A trapped electron with 48 nuclei, in a field

An electron spin 1/2 has H = 100 Sᶻ + Σ A S·I (model values, MHz) with 12 × ¹⁹F (I = 1/2, A = 24), 12 × ¹⁹F (I = 1/2, A = 5) and 24 × ³⁵Cl (I = 3/2, A = 2). Bound the lowest energy E at M = Sᶻ + Σ Iᶻ = −67/2, −1/2 and 49/2.

Bounds are rounded outwards (lower ones down, upper ones up), and the pieces' minima and the coefficients in Hψ/ψ are rounded down. Gains and percentages come from the printed bounds.

A star of bonds has no sign problem, so by Perron–Frobenius each group's total spin K is maximal in the lowest state, K = (6, 6, 36). Give each a piece A S·K + βSᶻ − μm, with m = Sᶻ + Kᶻ. These sum to H − μM if Σβ = 100 + 2μ, and then E ≥ μM + the sum of their minima. Their lower Breit–Rabi levels are −A/4 − μm − ½√(A²(K+½)² + 2Aβm + β²), or AK/2 ± β/2 − μm in the stretched states m = ±(K+½). With μ = 0, β = (83, 17, 0) gives E ≥ −121.258 − 25.126 − 37.000 = −183.384 at every M.

Barta's bound is E ≥ min Hψ/ψ for any ψ > 0, with the off-diagonal elements made negative. View a group as 2K qubits with n up, and take ψ = Π zⁿ. To the diagonal energy, flip-flops add −Σ|A|z(2K − n)/2 with the electron up, and −Σ|A|n/(2z) with it down.

M = −67/2. The basis state Sᶻ = −1/2, Kᶻ = (6, −3, −36) gives E ≤ −(100 + 24×6 − 5×3 − 2×36)/2 = −78.5. With μ = −1.5 the minima are:
  A = 24, β = 19, at m = −3/2: −6 − 2.25 − ½√(156² − 1368 + 19²) ≥ −84.620
  A = 5, β = 17, at m = −7/2: −1.25 − 5.25 − ½√(32.5² − 595 + 17²) ≥ −20.196
  A = 2, β = 61, at m = −61/2: −0.5 − 45.75 − ½√(73² − 7442 + 61²) ≥ −66.300
So E ≥ −84.620 − 20.196 − 66.300 + 50.25 = −120.866. With z = (1.06, 0.433, 0.138), Hψ/ψ is at least:
  electron up, Σn = 14: −248.566 + 24.72n₁ + 3.582n₂ + 1.138n₃, least at (0, 0, 14): −232.634
  electron down, Σn = 15: 73 − 23.321n₁ − 8.274n₂ − 8.247n₃, least at (12, 3, 0): −231.674
So E ≥ −232.634 by Barta. Diagonalizing 238 states certifies [−113.975, −113.974], with ⟨Kᶻ⟩ ≈ (−0.14, −2.94, −30.37).

M = −1/2. The basis state Sᶻ = −1/2, Kᶻ = (6, 6, −12) gives E ≤ −(100 + 24×6 + 5×6 − 2×12)/2 = −125. With μ = −0.8 the minima are:
  A = 24, β = 11, at m = 11/2: −6 + 4.4 − ½√(156² + 2904 + 11²) ≥ −84.306
  A = 5, β = 12.4, at m = 5/2: −1.25 + 2 − ½√(32.5² + 310 + 12.4²) ≥ −18.744
  A = 2, β = 75, at m = −15/2: −0.5 − 6 − ½√(73² − 2250 + 75²) ≥ −53.148
So E ≥ −84.306 − 18.744 − 53.148 + 0.4 = −155.798. With z = (1.3, 1.3, 1.3), Hψ/ψ is at least:
  electron up, Σn = 47: −392.8 + 27.6n₁ + 5.75n₂ + 2.3n₃, least at (0, 0, 47): −284.7
  electron down, Σn = 48: 73 − 21.231n₁ − 4.424n₂ − 1.77n₃, least at (12, 12, 24): −277.34
So E ≥ −284.7 by Barta. Diagonalizing 338 states certifies [−148.422, −148.421], with ⟨Kᶻ⟩ ≈ (3.84, 2.62, −6.64).

M = 49/2. The basis state Sᶻ = −1/2, Kᶻ = (6, 6, 13) gives E ≤ −(100 + 24×6 + 5×6 + 2×13)/2 = −150. With μ = −0.6 the minima are:
  A = 24, β = 12, at m = 11/2: −6 + 3.3 − ½√(156² + 3168 + 12²) ≥ −85.839
  A = 5, β = 9.8, at m = 11/2: −1.25 + 3.3 − ½√(32.5² + 539 + 9.8²) ≥ −18.513
  A = 2, β = 77, at m = 33/2: −0.5 + 9.9 − ½√(73² + 5082 + 77²) ≥ −54.515
So E ≥ −85.839 − 18.513 − 54.515 − 14.7 = −173.567. With z = (1.5, 1.8, 5.9), Hψ/ψ is at least:
  electron up, Σn = 72: −767.8 + 30n₁ + 7n₂ + 6.9n₃, least at (0, 0, 72): −271
  electron down, Σn = 73: 73 − 20n₁ − 3.889n₂ − 1.17n₃, least at (12, 12, 49): −270.998
So E ≥ −271 by Barta. Diagonalizing 337 states certifies [−165.52, −165.51], with ⟨Kᶻ⟩ ≈ (5.10, 4.66, 15.15).

Each bound's distance from the upper end of E's enclosure, relative to that end's gain below the basis state. The last two bounds optimize a log ψ that is quadratic in the n's:
M | gain | pieces | Barta | quadratic, lower | quadratic, upper
−67/2 | 35.474 | 19% | 334% | −116.30 (6.6%) | −113.971 (<0.01%)
−1/2 | 23.421 | 31% | 582% | −156.49 (34%) | −148.333 (0.38%)
49/2 | 15.51 | 52% | 680% | −173.67 (53%) | −165.38 (0.84%)